Young-diagram inequalities for the SU(3) ladder with alternating rungs

For each n ∈ ℤ, the sites aₙ, bₙ, cₙ and dₙ have three states (colours), P swaps two sites, and

H = Σₙ [4 [P(aₙ, cₙ) + P(bₙ, dₙ) + P(cₙ, aₙ₊₁) + P(dₙ, bₙ₊₁)] + 2 P(aₙ, bₙ) + P(cₙ, dₙ)].

Bound the ground-state energy per cell, e, in exact rationals.

Bounds and percentage ranges are rounded outwards (lower ends down, upper ends up), but values after ≈ are rounded to the nearest. The gap and percentages come from the printed bounds.

Averaged over n, let x = ⟨P(aₙ, cₙ) + P(bₙ, dₙ) + P(cₙ, aₙ₊₁) + P(dₙ, bₙ₊₁)⟩/4, y = ⟨P(aₙ, bₙ)⟩ and z = ⟨P(cₙ, dₙ)⟩, so that e = 16x + 2y + z. A block here is two groups of sites, with one coupling inside each and one between them. The sum P(A) of all swaps in a group equals Σ(column − row) over the boxes of its Young diagram, which has at most three rows and is written by row lengths. The swaps across are P(A; B) = P(A ∪ B) − P(A) − P(B), and α⊗β → γ gives the diagrams of A, B and A ∪ B. A block's lowest level, averaged over its images under the lattice's symmetries, is a linear inequality on the means, and a linear program combines these.

Single bonds give x ≥ −1, y ≥ −1 and z ≥ −1, so e ≥ −16 − 2 − 1 = −19. Such blocks of three gain nothing in x, y and z alone.

Blocks of four sites:
- P(c₁, b₂, c₂; a₂) is least for [21]⊗[1] → [211], at −2 − 0 = −2, so 2x + y ≥ −2 (the last optimum had −3).
- P(a₁, d₁; b₁, c₁) is least for [11]⊗[2] → [211], at −2 + 1 − 1 = −2, tied with [2]⊗[11] → [211] and [2]⊗[2] → [22], so 2x + y + z ≥ −2 (was −4).
Then e = 12x + (2x + y) + (2x + y + z) ≥ −12 − 2 − 2 = −16. An optimal point is x = −1, y = 0, z = 0. Such blocks of five or six gain nothing in x, y and z alone.

Bring in the uncoupled p = ⟨P(aₙ, aₙ₊₁) + P(bₙ, bₙ₊₁)⟩/2, which must cancel in the end:
- P(a₁, c₁, b₂, c₂; a₂) is least for [22]⊗[1] → [221], at −2 − 0 = −2, tied with [31]⊗[1] → [311], so 2x + y + p ≥ −2.
- P(a₁, c₁, c₂; a₂) is least for [21]⊗[1] → [211], at −2 − 0 = −2, so 2x + p ≥ −2.
- 2P(a₁, a₂; c₁) − P(a₁, a₂) is least for [11]⊗[1] → [111], at 2(−3 + 1) − (−1) = −3, tied with [2]⊗[1] → [21], so 4x − p ≥ −3.
Then e = (2x + y + z) + (2x + y + p) + (4/3)(2x + p) + (7/3)(4x − p) ≥ −2 − 2 − 8/3 − 7 = −41/3 ≈ −13.6667. An optimal point is x = −5/6, y = 0, z = −1/3, p = −1/3.

All two-group blocks of up to six among seven consecutive sites (ordered a₁, b₁, c₁, d₁, a₂, …), with 10 unknowns, give e ≥ −1331/100 = −13.31 from 9 inequalities, a separate certificate that is not printed. The uncoupled p was picked with hindsight, by trying subsets of the means in this program's certificate.

From above, take products of antisymmetrized blocks. A swap is −1 inside one, and between blocks its mean is the chance of equal colours. Periods of 1, 2 and 3 cells were searched.
- Single sites, repeated every cell: give colour 1 to a₁, d₁ and colour 2 to b₁, c₁. Then x = 0, y = 0 and z = 0, so e ≤ 0.
- Pairs, repeated every two cells: antisymmetrize a₁c₁ in colours {1, 2}, b₁d₁ in colours {1, 3}, a₂c₂ in colours {1, 3} and b₂d₂ in colours {1, 2}. Then x = (−4×1 + 4×1/4)/8 = −3/8, y = 1/4 and z = 1/4, so e ≤ −21/4 = −5.25.
- Up to three sites, repeated every three cells: antisymmetrize a₁c₁a₂ in a singlet, b₁d₁b₂ in a singlet, c₂a₃c₃ in a singlet and d₂b₃d₃ in a singlet. Then x = (−8×1 + 4×1/3)/12 = −5/9, y = 1/3 and z = 1/3, so e ≤ −71/9 ≈ −7.8889.

Numerically, weighted clusters of 9 sites certify e ≥ −12.002 (0.3 s for the best cluster tried), and a matrix-product state of bond dimension 32 certifies e ≤ −10.411 (4 s). The gap between the rational bounds −1331/100 (from all two-group blocks) and −71/9 is 5.42, about 32% of the best upper bound's depth below the infinite-temperature energy of 19/3. By the numerical bounds, the rational lower bound's own error is 24 to 54% of that gap.

The matrix-product state has x = −0.66627, y = 0.03314, z = 0.18251 and p = 0.08509 (uncertified). Its excess over −41/3, which includes its own error, is the sum of each inequality's slack times its multiplier:

inequality | slack | multiplier | product
2x + y + z ≥ −2 | 0.88311 | 1 | 0.8831
2x + y + p ≥ −2 | 0.78569 | 1 | 0.7857
2x + p ≥ −2 | 0.75255 | 4/3 | 1.0034
4x − p ≥ −3 | 0.24983 | 7/3 | 0.5829

These products, from the rounded means, add up to 3.2551.

With coupling J on the z bonds, e = 16x + 2y + Jz. Keep to coupled pairs. Other blocks then matter too:
- P(a₁, d₁, a₂; c₁) is least for [21]⊗[1] → [211], at −2 − 0 = −2, so 2x + z ≥ −2.

J | optimal x, y, z | e ≥
0 to 8 | −1, 0, 0 | −16
8 to 16 | −1/2, 0, −1 | −8 − J